Choosing moments to bound the energy of a C₁₃H₁₃ radical with one hexagon in the Hubbard model

The molecule is C₁₃H₁₃, with the SMILES [CH2]C1=CC(C=C)=CC(=C)C1=CC=C. Its 13 carbons, numbered in that order, have one π orbital each, and the 13 bonds are 1–2–3–4–5–6, 7–8–9, 10–11–12–13, 2–10, 4–7 and 8–10. The Hamiltonian is H = −t Σ hᵢⱼ + U Σ nᵢ↑nᵢ↓, where hᵢⱼ = Σσ (c†ᵢσ cⱼσ + h.c.) hops along a bond. Here t = 1 and U = 4, so energies are in units of t.

E₀ is the lowest energy of this finite lattice model with 13 π electrons. Which of 12 families of constraints raise a lower bound on it most?

Bounds are rounded outwards (lower ones down, upper ones up), and in the table of candidates, shares between 1.5% and 2% are rounded down. Unless stated otherwise, gaps and percentages come from the printed numbers.

The Hückel levels are ±2.344, ±1.746, ±1.414, ±1.342, ±0.732, ±0.352 and 0, so 13 free electrons leave an open shell, with one in the orbital at 0, at a total of −15.86. With the interaction, the best determinant found gives E₀ ≤ −6.0046, and a matrix-product state of bond dimension 200 gives E₀ ≤ −7.2922. Their difference, 1.2876, serves as the correlation energy.

A ground state chosen with total Sᶻ = ½ makes the matrix ⟨A†B⟩ positive semidefinite for A, B in any list of operators, and has ⟨A†(Σnᵢ − 13)⟩ = ⟨A†(Sᶻ − ½)⟩ = 0, so the least ⟨H⟩ under these conditions is a lower bound. The first list has 1, cᵢσ, nᵢ, nᵢ↑nᵢ↓, cᵢ↑cᵢ↓, the spins Sᵢ and their adjoints. Averaging over particle–hole conjugation and the symmetry (1↔9, 2↔8, 3↔7) leaves 425 unknown moments, and the bound is −15.8583, which up to rounding is no better than dropping the interaction. No state has the optimal moments found. They make atom 5 empty, single and double with probabilities p₀ = 0.000, p₁ = 1.000 and p₂ = 0.000, for which Cauchy–Schwarz limits √(⟨h₄₅⟩² + ⟨h₅₆⟩²) to √(8p₁)(√p₀ + √p₂) = 0.00, yet they have √(0.814² + 1.820²) = 1.99.

At atom 2 the equations of motion are
  [c₂↑, H] = −c₁↑ − c₃↑ − c₁₀↑ + 4n₂↓c₂↑,
  [n₂↓c₂↑, H] = 4n₂↓c₂↑ − (n₂↓c₁↑ − S⁻₂c₁↓ + c†₁↓c₂↑c₂↓) − (n₂↓c₃↑ − S⁻₂c₃↓ + c†₃↓c₂↑c₂↓) − (n₂↓c₁₀↑ − S⁻₂c₁₀↓ + c†₁₀↓c₂↑c₂↓).
They suggest some of these 12 candidates, each taken together with adjoints, spin-rotated images and i ↔ j:
- Hubbard operators: nᵢ↓cᵢ↑ on the 13 atoms
- bond hops: c†ᵢσ cⱼσ′ on the 13 bonds
- bond pairs: cᵢσ cⱼσ′ on the 13 bonds
- spin-dressed electrons: Sᶻᵢcⱼ↑ + S⁻ᵢcⱼ↓ on the 13 bonds
- charge-dressed electrons: nᵢcⱼ↑ on the 13 bonds
- pair-dressed holes: c†ⱼ↓cᵢ↑cᵢ↓ on the 13 bonds
- electron triples: cᵢ↑cᵢ↓cⱼ↑ on the 13 bonds
- assisted hops: Σσ (nᵢ,−σ − ½)c†ᵢσ cⱼσ on the 13 bonds
- distant charge dressings: nᵢcₖ↑ on the 17 pairs i, k two bonds apart
- distant pairs: cᵢσ cₖσ′ on the 17 pairs i, k two bonds apart
- two-site density matrices: ρ ⪰ 0 on the 13 bonds
- three-site density matrices: ρ ⪰ 0 on the 17 connected triples

Each round tries every candidate left. The table gives the share of the remaining gap that it closes, and the best is kept. A row ends when its family is kept, and too large means over 3500 moments. We stop after five rounds. Figures for sets whose bounds aren't printed use unrounded values.

candidate | round 1 | round 2 | round 3 | round 4 | round 5
Hubbard operators | 87%
bond hops | 84% | 5% | 14% | 2% | 1%
bond pairs | 55% | 0% | 0% | 3% | 1%
spin-dressed electrons | 0% | 55%
charge-dressed electrons | 65% | 18% | 5% | 10% | 15%
pair-dressed holes | 53% | 6% | 3% | 14%
electron triples | 0% | 0% | 0% | 0.3% | 1%
assisted hops | 50% | 0% | <0.1% | 0.1% | 0.2%
distant charge dressings | 3% | 4% | 2% | 3% | too large
distant pairs | 1.9% | 0% | 16% | 0% | 0%
two-site density matrices | 42% | <0.1% | 1% | 0% | 0%
three-site density matrices | 75% | 26% | 33%

round | added | moments | largest block | seconds for the kept set | E₀ ≥ | gap/correlation energy
1 | Hubbard operators | 575 | 20 | 0.3 | −8.4394 | 89%
2 | spin-dressed electrons | 1102 | 38 | 1.6 | −7.8097 | 40%
3 | three-site density matrices | 1849 | 38 | 8.1 | −7.6382 | 27%
4 | pair-dressed holes | 2515 | 56 | 14 | −7.5895 | 23%
5 | charge-dressed electrons | 3453 | 74 | 32 | −7.5461 | 20%

The spin-dressed electrons work together with the Hubbard operators: they raise the bound by under 0.001 in round 1, but by 0.6297 in round 2. Once the Hubbard operators are in, the gain from bond hops falls from 7.172 to 0.052. Leaving one family out of the final set multiplies its gap by 2.2 (Hubbard operators), 2.2 (spin-dressed electrons), 1.57 (three-site density matrices), 1.22 (pair-dressed holes) and 1.17 (charge-dressed electrons).

Here are some uncertified moments of the optima found, beside the symmetry-averaged trial state's. Spin correlations are left out where the energy needn't fix them yet.

moment | round 1 | round 2 | round 5 | trial state
⟨n₁↑n₁↓⟩ | 0.047 | 0.055 | 0.058 | 0.063
⟨n₂↑n₂↓⟩ | 0.118 | 0.118 | 0.121 | 0.123
⟨n₃↑n₃↓⟩ | 0.079 | 0.091 | 0.098 | 0.097
⟨n₄↑n₄↓⟩ | 0.114 | 0.117 | 0.121 | 0.124
⟨n₅↑n₅↓⟩ | 0.093 | 0.097 | 0.098 | 0.097
⟨h₁₂⟩ | 1.049 | 1.006 | 1.010 | 1.063
⟨h₂₃⟩ | 0.944 | 0.920 | 0.909 | 0.853
⟨h₂,₁₀⟩ | 0.831 | 0.784 | 0.765 | 0.714
⟨h₃₄⟩ | 0.959 | 0.966 | 0.988 | 0.970
⟨h₄₅⟩ | 0.867 | 0.758 | 0.684 | 0.651
⟨S₁·S₂⟩ | – | −0.372 | −0.358 | −0.383
⟨S₂·S₃⟩ | – | −0.311 | −0.263 | −0.234
⟨S₂·S₁₀⟩ | – | −0.245 | −0.177 | −0.154
⟨S₃·S₄⟩ | – | −0.336 | −0.307 | −0.298

The mean occupations per one-electron orbital, each rounded on its own, are:

level | round 1 | round 2 | round 5 | trial state
−2.344 | 1.926 | 1.871 | 1.869 | 1.859
−1.746 | 1.865 | 1.832 | 1.824 | 1.809
−1.414 | 1.808 | 1.789 | 1.783 | 1.768
−1.342 | 1.796 | 1.774 | 1.758 | 1.746
−0.732 | 1.576 | 1.646 | 1.658 | 1.652
−0.352 | 1.305 | 1.407 | 1.418 | 1.449
0.000 | 1.000 | 1.000 | 1.000 | 1.000
0.352 | 0.695 | 0.593 | 0.582 | 0.551
0.732 | 0.424 | 0.354 | 0.342 | 0.348
1.342 | 0.204 | 0.226 | 0.242 | 0.254
1.414 | 0.192 | 0.211 | 0.217 | 0.232
1.746 | 0.136 | 0.168 | 0.176 | 0.191
2.344 | 0.074 | 0.129 | 0.131 | 0.141

With the multipliers checked in interval arithmetic, the families kept give −7.5461 ≤ E₀ ≤ −7.2922. For other values of U, here is the bracket with the first list and Hubbard operators, and the share of it that one more family closes.

U | 1 | 2 | 8 | 16
E₀ ≤ | −12.948 | −10.588 | −4.173 | −2.174
E₀ ≥ | −13.190 | −11.211 | −5.414 | −3.027
bond hops | 0.3% | 2% | 3% | 2%
bond pairs | 0% | 0% | 0% | 1%
spin-dressed electrons | 52% | 55% | 56% | 59%
charge-dressed electrons | 20% | 17% | 18% | 15%
pair-dressed holes | 13% | 9% | 4% | 3%
electron triples | 0% | 0% | 0% | 0%
assisted hops | 0% | 0% | 0% | 0.3%
distant charge dressings | 16% | 10% | 1% | 0.1%
distant pairs | 0% | 0% | 0% | 0%
two-site density matrices | 0% | 0% | 0.4% | 1%
three-site density matrices | 12% | 19% | 33% | 39%